Ground state of 15 particles with the Coulomb repulsion 1/r in an annulus

15 identical classical particles are confined to the flat annulus 0.5 ≤ ρ ≤ 1. Each of the 105 pairs adds v = 1/r, with r the straight-line distance. Enclose the lowest energy E₀ over all configurations.

Bounds are rounded outwards (lower ones down, upper ones up). Gaps come from the printed bounds, and shares of the gap are rounded so that they add up.

The tangent in r² at r = 1.46 gives v ≥ 1.0273 − 0.16067r² (rounded outwards). All points lie in a ball of squared radius 1, so Σ_pairs r² ≤ 225, and E₀ ≥ 71.7. A regular 15-gon at ρ = 1 has the distances 0.416, 0.813, 1.176, 1.486, 1.732, 1.902, 1.989. Unrounded, they give v = 2.4048672, 1.2292967, 0.85065081, 0.67281636, 0.57735027, 0.52573111, 0.50275414, so E₀ ≤ 101.452.

The best of 600 numerical descents (one mirror line), with its particles grouped by ρ, and with distances and energies from the unrounded positions:
particles | ρ | azimuths φ (°) | nearest r | Σv within
1 | 0.5 | 292 | 0.531 | 0
14 | 1 | 0 25 50 75 100 125 150 175 200 225 251 278 307 334 | 0.43 to 0.47 | 86.362
Pairs between rows add 14.745. The total, verified and rounded up, gives E₀ ≤ 101.107.

Let K(x, x′) = Σ_m K_m(ρ, ρ′) cos m(φ − φ′). If each K_m is a positive semidefinite form in a few functions of ρ, then Σ_ij K, with i = j included, is a sum of squares. Subtracting it and sharing the one-body terms among the pairs gives E₀ ≥ 105 min [v − 2K(x, x′) + W(x) + W(x′)] with W = −K(x, x)/14. With functions adapted to the trial configuration above, a semidefinite program picks K at sampled positions, and the minimum is then bounded rigorously on small cells that cover all positions. Its dual, the relaxed optimum, is a pair distribution that no configuration need have. The table gives its (uncertified) particle count and mean ρ in zones cut midway between the rows above. Gaps are relative to 15a|v′(a)| = 34.6, with a = 0.433 the median nearest distance.
functions for m = 0, 1, … | relaxed optimum | lower bound | gap | seconds
3 1 1 1 | 0.02 at 0.63, 14.98 at 1 | 88.4 | 37% | 4.5
3 2 2 1 1 1 1 | 0.01 at 0.6, 14.99 at 1 | 97.62 | 10% | 5.8
4 3 3 2 2 2 2 1 1 1 | 1 at 0.5, 14 at 1 | 100.630 | 1.4% | 4.8
5 4 4 4 3 3 3 3 2 2 2 1 1 1 1 | 1.42 at 0.5, 13.58 at 1 | 101.025 | 0.24% | 6.6
7 5 5 5 5 5 5 4 4 4 4 3 3 3 2 2 2 1 1 1 1 | 1.41 at 0.5, 13.59 at 1 | 101.026 | 0.23% | 7.4

A harmonic costs nothing on a thin ring where its own sum vanishes. On the trial's largest row, the unrounded angles give Σ_ij cos m(φ − φ′) = 0.15, 0.05, 0.02, 0.01, 0.003, 0.003, 0.004, 0.01, 0.04, 0.15, 0.64, 3.04, 16.78, 138.35 for m = 1 to 14. Of the best kernel's gap of 0.081 (with shares from unrounded values), 56% is the trial's Σ_ij K, led by m = 0 (29%), m = 1 (8%), m = 15 (8%) and m = 2 (3%). Passing from sampled positions to whole cells loses 14%, and the rest is pairs above the minimum.

The number n of particles with ρ < 0.75 is 1 in the trial and 1.41 in the best kernel's relaxed optimum. Once n is fixed, pairs with two, one or no particles there can have separate minima. For n = 1 a new kernel gives 14 × 0.949675 + 91 × 0.964452 ≥ 101.060. One more kernel is made for n = 0 and one for n = 2 to 15 together (15 s in all), and each n takes the best bound from any kernel, the earlier ones included:
n | E, at least
0 | 101.444
1 | 101.060
2 | 101.099
3 | 101.356
4 to 15 | 101.579
Bounds above 101.107 rule out all but n = 1 and 2 for a ground state. In all, 101.060 ≤ E₀ ≤ 101.107, a gap of 0.14% against the tangent's 85%.